Ground-state positivity for eight Pauli strings on four qubits

Each site has a spin ½ with Pauli matrices X, Y, Z, and a string is a product of these. Without a trial state, bound ⟨O⟩ from below in every ground state, for
  H = 2X₁ + Z₄ − 3X₁X₃ − 2X₁Z₃ + Y₁Y₄ + X₂X₃ − 4X₂Z₄ − 3X₂Z₃X₄
    O = X₂Z₄

Lower bounds are rounded down. Percentages come from the rounded numbers as printed.

No operator A can lower a ground state's energy E₀, so ⟨A†[H, A]⟩ = ⟨A†(H − E₀)A⟩ ≥ 0. Write Re for the Hermitian part. Squares have nonnegative means in any state. Take
  A₁ = 4Y₂ + 4iZ₂Z₄ + iZ₂X₃
    [H, A₁] = 4X₁Z₂Y₃ − 8Y₁Z₂X₄ + 8iZ₂X₃ − 30Y₂ − 32iZ₂Z₄ − 24iZ₂Z₃X₄
    Re(A₁†[H, A₁]) = −240 + 4X₁Z₃ − 32Y₁Y₄ − 2X₂X₃ + 248X₂Z₄ + 96X₂Z₃X₄
  A₂ = 2 − 4X₂Z₄ + iY₁X₂X₄ + 3iZ₃Y₄
    A₂†A₂ = 30 − 16X₂Z₄ + 8Y₁Y₄ − 24X₂Z₃X₄
Let W = Re(A₁†[H, A₁]) + 4A₂†A₂, and compare it with O term by term:
operator | coefficient in W | in 184·O
X₂Z₄ | 248 + 4·(−16) = 184 | 184
X₁Z₃ | 4 | 0
Y₁Y₄ | −32 + 4·8 = 0 | 0
X₂X₃ | −2 | 0
X₂Z₃X₄ | 96 + 4·(−24) = 0 | 0
1 | −240 + 4·30 = −120 | 0
So 184·O = W + 120 − 4X₁Z₃ + 2X₂X₃. As ⟨W⟩ ≥ 0 and no string's mean exceeds 1 in size, ⟨O⟩ ≥ (120 − 4 − 2)/184 = 57/92 ≥ 0.6195.

Numerically (uncertified) the mean is 0.888, of which the bound proves 70%.